Lower bounds from smaller clusters, for charges (+2, −2, −1, +2) of masses (10, 10, 5, 1) in a plane

Four point charges move in a continuous plane, with H = Σ pᵢ²/2mᵢ + Σᵢ<ⱼ qᵢqⱼ/rᵢⱼ and ħ = 1. Particles 1 to 4 have charges +2, −2, −1, +2 and masses 10, 10, 5, 1. E is the bottom of the spectrum, at zero total momentum. Labels such as 12 name groups of particles. Bound E by splitting H.

Bounds are rounded outwards (lower ones down, upper ones up). Gaps, and percentages of them, come from the printed numbers.

If H is split into pieces, E is at least the sum of their ground energies. An attraction −g/r with kinetic energy νk²/2, where the momentum k is conjugate to the separation, has the ground energy −2g²/ν. An isolated pair has ν = 1/mᵢ + 1/mⱼ:
attracting pairs | g | ν | energy alone
12 | 4 | 0.2 | −160
13 | 2 | 0.3 | −80/3
24 | 4 | 1.1 | −29.09
34 | 2 | 1.2 | −20/3

Drop the repulsions (14, 23) and divide each particle's kinetic energy equally among its attractions. Rounded down, the pairs get ν₁₂ = 0.1; ν₁₃ = 0.15; ν₂₄ = 0.55; ν₃₄ = 0.6, so E ≥ −2[16/0.1 + 4/0.15 + 16/0.55 + 4/0.6] ≥ −444.85. Better, particle 1 gives all to 12; 2 gives all to 12; 3 gives all to 13; 4 gives 0.67 to 24 and 0.33 to 34. Then ν₁₂ = ν₁₃ = 0.2; ν₂₄ = 0.67; ν₃₄ = 0.33, and E ≥ −2[16/0.2 + 4/0.2 + 16/0.67 + 4/0.33] ≥ −272.01.

At zero total momentum p₁ can be eliminated, and any combination Σcₙpₙ with cⱼ − cᵢ = 1 (and c₁ = 0) is conjugate to the separation of i and j. A semidefinite program picks
k₁₂ = p₂ + 0.428p₃ + 0.571p₄, ν₁₂ = 0.198
k₁₃ = 0.074p₂ + p₃ + 0.283p₄, ν₁₃ = 0.238
k₂₄ = −0.027p₂ + 0.075p₃ + 0.973p₄, ν₂₄ = 0.796
k₃₄ = 0.008p₂ − 0.221p₃ + 0.779p₄, ν₃₄ = 0.429
To three decimals, Σνk² is 0.2p₂² + 0.3p₃² + 1.098p₄² + 0.2p₂·p₃ + 0.2p₂·p₄ + 0.2p₃·p₄, and twice the kinetic energy is 0.2p₂² + 0.3p₃² + 1.1p₄² + 0.2p₂·p₃ + 0.2p₂·p₄ + 0.2p₃·p₄. Unrounded, the latter minus the former is positive semidefinite. So E ≥ −2[16/0.198 + 4/0.238 + 16/0.796 + 4/0.429] ≥ −254.08.

A triple can also keep part of a repulsion. Each takes a positive part of the kinetic form, which fixes its three ν (rounded here, with their shares of the isolated values; the rest of each is spent in triples that lack that pair). Its energy is at least inf (hφ)/φ for its Hamiltonian h and any φ > 0 (Barta). Here log φ is a polynomial of 255 terms in compactified distances, and Bernstein expansions verify the infimum. With optimized shares:
123: potential −1.72/r₁₂ − 2/r₁₃ + 2/r₂₃, with ν₁₂ = 0.08602 (43%), ν₁₃ = 0.19694 (66%), ν₂₃ = 0.12749 (42%). Its pair 12 alone would have −68.78, and the triple is above −69.161.
124: potential −2.28/r₁₂ − 4/r₂₄ + 4/r₁₄, with ν₁₂ = 0.1140 (57%), ν₂₄ = 0.4175 (38%), ν₁₄ = 0.3277 (30%). Its pair 12 alone would have −91.20, and the triple is above −91.825.
134: potential −0.5/r₃₄, with ν₁₃ = 0.0135 (4.5%), ν₃₄ = 0.2635 (22%), ν₁₄ = 0.1576 (14%). With one attraction only, the hydrogenic formula in the unrounded ν puts it above −1.898.
234: potential −1.5/r₃₄, with ν₂₄ = 0.4699 (43%), ν₃₄ = 0.7904 (66%), ν₂₃ = 0.0414 (14%). With one attraction only, the hydrogenic formula in the unrounded ν puts it above −5.694.
So E ≥ −69.161 − 91.825 − 1.898 − 5.694 ≥ −168.58.

From above, 200 correlated Gaussians give E ≤ −166.67, in ball arithmetic. Relative to that energy:
pieces | E ≥ | gap | seconds
pairs, equal shares | −444.85 | 167% | –
pairs, tuned shares | −272.01 | 63% | –
pairs, mixed momenta | −254.08 | 52% | 0.04
triples | −168.58 | 1.1% | 48
Thus −168.58 ≤ E ≤ −166.67, from the row for triples. Triples close 98% of the gap that pairs leave.

The rest is uncertified. The triples' own trial energies add up to −167.66, so up to about 48% of their gap comes from bounding them, and the rest from the splitting. With the repulsions dropped, the best triples would give about −250. In the Gaussian state the repulsion is 3.33 (14) and 1.77 (23), or 5.8% of the pairs' gap of 87.41. Each triple's mean in that state exceeds its bound. The last column is the loss, relative to |E|, of the best splitting without that triple and its copies.
triple | mean | excess, over all copies | loss without it
123 | −68.705 | 0.456 | 16%
124 | −90.503 | 1.322 | 19%
134 | −1.866 | 0.032 | under 0.5%
234 | −5.597 | 0.097 | under 0.5%

The relaxations' optimal ⟨1/r⟩, beside the Gaussian state's:
pairs | coupling | pairs' optimum | triples' optimum | Gaussians
12 | −4 | 80.8 | 79 | 80.0
13 | −2 | 33.6 | 6.9 | 0.900
14 | +4 | dropped | 4.3 | 0.833
23 | +2 | dropped | 5.9 | 0.884
24 | −4 | 20.1 | 5.0 | 0.842
34 | −2 | 18.6 | 7.5 | 6.67